Four electrons on a ring with a lattice of four wells

Four electrons (ħ = m = 1) move in the continuum on a ring of circumference 8, with −4 ≤ x ≤ 4, in the potential v(x) = −2 cos(πx). They have the softened Coulomb repulsion w(r) = 1/√(r² + 0.0625) along the chord r = (8/π)|sin(πΔx/8)|. E is the lowest singlet without flux. What does a flux Φ of half a quantum do?

Bounds, including those on w and one-electron levels, are rounded outwards (lower ones down, upper ones up). Gaps come from the printed numbers.

The lowest one-electron levels are:
Φ | orbital | free wavenumber | energy to first order in v | certified at least
0 | 1 | 0 | 0 + 0 | −0.380
0 | 2, 3 | ±(1/4)π | 0.308 + 0 ± 0 | −0.167, −0.167
0 | 4, 5 | ±(1/2)π | 1.234 + 0 ± 1.000 | 0.142, 2.121
½ | 1, 2 | ±(1/8)π | 0.077 + 0 ± 0 | −0.324, −0.324
½ | 3, 4 | ±(3/8)π | 0.694 + 0 ± 0 | 0.035, 0.035
Dropping w gives E ≥ −2 × 0.380 − 2 × 0.167 = −1.094, and w ≥ w(8/π) ≥ 0.390 for each of six pairs raises that to 1.246.

A preliminary trial state gives E ≤ 2.55. Bazley's inequality w ≥ P[P(w + c)⁻¹P]⁻¹P − c holds for any projection P and shift c > 0. If P keeps the orbital products with energy under the cutoff 2.55 + 6c, all others stay at or above 2.55, and a finite matrix gives the bound. Projected singly, the pairs in the orbitals (1,1,2,2), even or odd under exchange, would trade means for harmonic means:
pair | number | ⟨w⟩ | 1/⟨1/(w + 0.3)⟩ − 0.3
(1,1) even | 1 | 0.962 | 0.658
(1,2) odd | 3 | 0.969 − 0.479 ≈ 0.490 | 0.469
(1,2) even | 1 | 0.969 + 0.479 ≈ 1.448 | 0.971
(2,2) even | 1 | 1.081 | 0.686
That configuration's mean energy is about −1.094 + 0.962 + 3 × 0.490 + 1.448 + 1.081 ≈ 3.867. The cutoff 4.35 keeps 98 singlets and gives 2.503.

Rayleigh–Ritz gives upper bounds, and gaps are relative to w's effect, 3.63.
c | cutoff | states | lower | upper | gap | time
0.3 | 4.35 | 98 | 2.503 | 2.541 | 1.0% | 90 ms
1 | 8.55 | 356 | 2.5248 | 2.5320 | 0.20% | 0.27 s
2 | 14.55 | 932 | 2.5282 | 2.5312 | 0.083% | 1.4 s
At the fixed cutoff 8.55, c = 0.05 gives 2.5205, c = 0.5 gives 2.5231, c = 1 gives 2.5248 and c = 1.1 gives only the omitted states' 8.55 − 6 × 1.1 = 1.95. Altogether 2.5282 ≤ E ≤ 2.5312.

The same method encloses the other states.
state | bound without w | main orbitals and weight | lower | upper | minus E
lowest triplet at Φ = 0 | −1.094 | degenerate | 2.5573 | 2.5602 | [0.0261, 0.0320]
lowest quintet at Φ = 0 | −0.572 | degenerate | 2.64675 | 2.64694 | [0.11555, 0.11874]
lowest singlet at Φ = ½ | −1.296 | degenerate | 2.5146 | 2.5183 | [−0.0166, −0.0099]
lowest triplet at Φ = ½ | −0.937 | degenerate | 2.5667 | 2.5693 | [0.0355, 0.0411]
lowest quintet at Φ = ½ | −0.578 | degenerate | 2.64360 | 2.64379 | [0.11240, 0.11559]
The flux lowers the ground state by between 0.0099 and 0.0166. The ground state is a singlet at both fluxes.

Other repulsions give:
w | ground state at Φ = 0 | at Φ = ½ | shift
0.1/√(r² + 0.0625) | singlet [−0.66418, −0.66343] | singlet [−0.8259, −0.8247] | [−0.16247, −0.16052]
0.25/√(r² + 0.0625) | singlet [−0.0764, −0.0739] | singlet [−0.1801, −0.1761] | [−0.1062, −0.0997]
0.5/√(r² + 0.0625) | singlet [0.8276, 0.8333] | singlet [0.7812, 0.7885] | [−0.0521, −0.0391]
1.5/√(r² + 0.0625) | singlet [4.1688, 4.1734] | singlet [4.1624, 4.1672] | [−0.0110, −0.0016]